Lower bounds from spin-reflection positivity for a C₁₀H₁₀ hydrocarbon with one hexagon in the Pariser–Parr–Pople model

The molecule is C₁₀H₁₀, with the SMILES C=CC1=CC(=C)C=CC1=C. Its 10 carbons, numbered in that order, have one π orbital each, and the 10 bonds are 1–2–3–4–5–6, 7–8–9–10, 3–9 and 5–7. The Hamiltonian is H = −Σ tᵢⱼhᵢⱼ + U Σ nᵢ↑nᵢ↓ + Σ Vᵢⱼ(nᵢ − 1)(nⱼ − 1), where hᵢⱼ = Σσ (c†ᵢσ cⱼσ + h.c.) hops along a bond. The hopping tᵢⱼ is 2.2 eV on 2–3, 3–9, 4–5, 5–7 and 8–9, and 2.6 eV on the other bonds, with U = 8 eV. The geometry is idealized as flat, with bonds of 1.4 Å, regular rings, radial bonds from the rings and 120° angles in the chains; 1–2–3–9 is trans. The last sum has each pair of atoms once. At r Å apart, Vᵢⱼ is the screened form U/(2√(1 + 0.6117r²)) rounded to 0.01 eV, which at the shortest distances gives 2.70 eV at 1.40 Å, 1.87 eV at 2.42 Å and 1.66 eV at 2.80 Å.

E(M) is the lowest energy of this finite lattice model with 10 π electrons and Sᶻ = M, that is, with total spin at least M. We certify these energies and the spin gap.

Bounds are rounded outwards (lower ones down, upper ones up), unless marked ≈. Differences and percentages come from the printed numbers, and errors marked < are rounded up.

Atoms 1, 3, 5, 8 and 10 form one sublattice, against five in the other, and we start from half the difference, M = 0. Exchange particles and holes for the down spins, with a sign on one sublattice. A state becomes a 252×252 matrix W, indexed by the occupations a of five up electrons and b of five down holes. H acts as L(W) = TW + WT + D∘W, where T is the spinless hopping, ∘ multiplies entries, and D(a, b) = ½Σᵢⱼ Vᵢⱼ(aᵢ − bᵢ)(aⱼ − bⱼ) with Vᵢᵢ = 8 eV. Moving one electron from atom 1 to 2 costs D = 8 − 2.7 = 5.3 eV. The matrix V has no eigenvalue below 4.59 eV, so the cross term −a·Vb is minus a Gram matrix.

Replacing a Hermitian W by |W| can't raise that term and changes no other, so some lowest state has W₀ ⪰ 0 (Lieb). If W ≻ 0 and L(W) ⪰ eW, then E(0) tr(W₀W) = tr(W₀L(W)) ≥ e tr(W₀W). This matrix form of Barta's bound needs only 252×252 factorizations for 63,504 amplitudes. The Hückel levels are ±5.3436, ±3.7268, ±3.2816, ±1.9878 and ±0.9146 eV. W = 1 has L(W) = 2T, so the lowest five give e ≈ 2×(−15.2544) = −30.5088 eV. The best determinant found gives −17.34962 eV and a converged Lanczos vector −19.50838 eV. Errors below are measured from the latter, as shares of the correlation energy between the two, 2.15876 eV.

The matrix exp(−βT) is a projected spin-density-wave state, and multiplying its entries by exp(−gD), a Jastrow factor, keeps it positive (β and g are in 1/eV). With tr W² = 1 and δ = 10⁻⁷ added to the diagonal, the largest e and the Rayleigh quotient bracket E(0) (a dash is below −100):

β | g = 0 | g = 0.02 | g = 0.05 | g = 0.07 | g = 0.1
0.2 | [−21.7, −15.7] | [−22.1, −15.1] | [−22.9, −14.0] | [−23.4, −13.1] | [−24.1, −11.9]
0.4 | [–, −18.0] | [−53, −18.3] | [−20.44, −18.2] | [−20.8, −17.9] | [−21.6, −17.1]
0.5 | [–, −18.0] | [−81, −18.56] | [−24.6, −18.87] | [−20.27, −18.76] | [−21.1, −18.1]
1 | [–, −17.2] | [–, −18.1] | [−50, −19.05] | [−35, −19.31] | [−31, −19.23]
2 | [–, −16.8] | [–, −17.8] | [−87, −18.81] | [−68, −19.14] | [−53, −19.16]
5 | [–, −16.7] | [–, −17.7] | [–, −18.76] | [–, −19.10] | [–, −19.13]

The best lower bound here, at β = 0.5 and g = 0.07, errs by 35%, and the best upper bound, at β = 1 and g = 0.07, by 9.2%. The latter state's own lower bound is worse than that of W = 1. Lanczos vectors grown from W = 1 needn't be positive, so δ is tuned for their lower bounds.

steps | least eigenvalue of W | δ | E(0) ≥ | error | E(0) ≤ | error
4 | −0.04 | 0.1 | −23.36 | 178% | −15.983 | 163%
8 | −0.01 | 0.1 | −21.53 | 94% | −19.236 | 13%
12 | −0.001 | 0.01 | −22.10 | 120% | −19.5005 | 0.37%
16 | −10⁻⁴ | 0.001 | −20.85 | 62% | −19.50811 | 0.013%
24 | 4×10⁻⁶ | 10⁻⁴ | −19.570 | 2.9% | −19.50838 | <0.0005%

After 67 Lanczos steps, W's eigenvalues begin 0.867, 0.298, 0.207, 0.169 and 0.167. With δ = 10⁻⁹ it proves −19.50839 ≤ E(0) ≤ −19.50838 eV, in 0.5 s. Other sectors go the same way.

M | size of W | free electrons | E(M) ≥ | E(M) ≤ | E(M) − E(M − 1)
0 | 252 | −30.5088 | −19.5084 | −19.5083 | –
1 | 210 | −28.6796 | −18.2454 | −18.2452 | [1.2629, 1.2632]
2 | 120 | −24.7040 | −15.5887 | −15.5886 | [2.6565, 2.6568]
3 | 45 | −18.1408 | −11.4563 | −11.4562 | [4.1323, 4.1325]
4 | 10 | −10.6872 | −6.4976 | −6.4975 | [4.9586, 4.9588]
5 | 1 | 0.0000 | 0.0000 | 0.0000 | [6.4975, 6.4976]

So the ground state is a singlet, and the lowest state of higher spin is 1.2629 to 1.2632 eV above it, against 1.8292 eV for free electrons.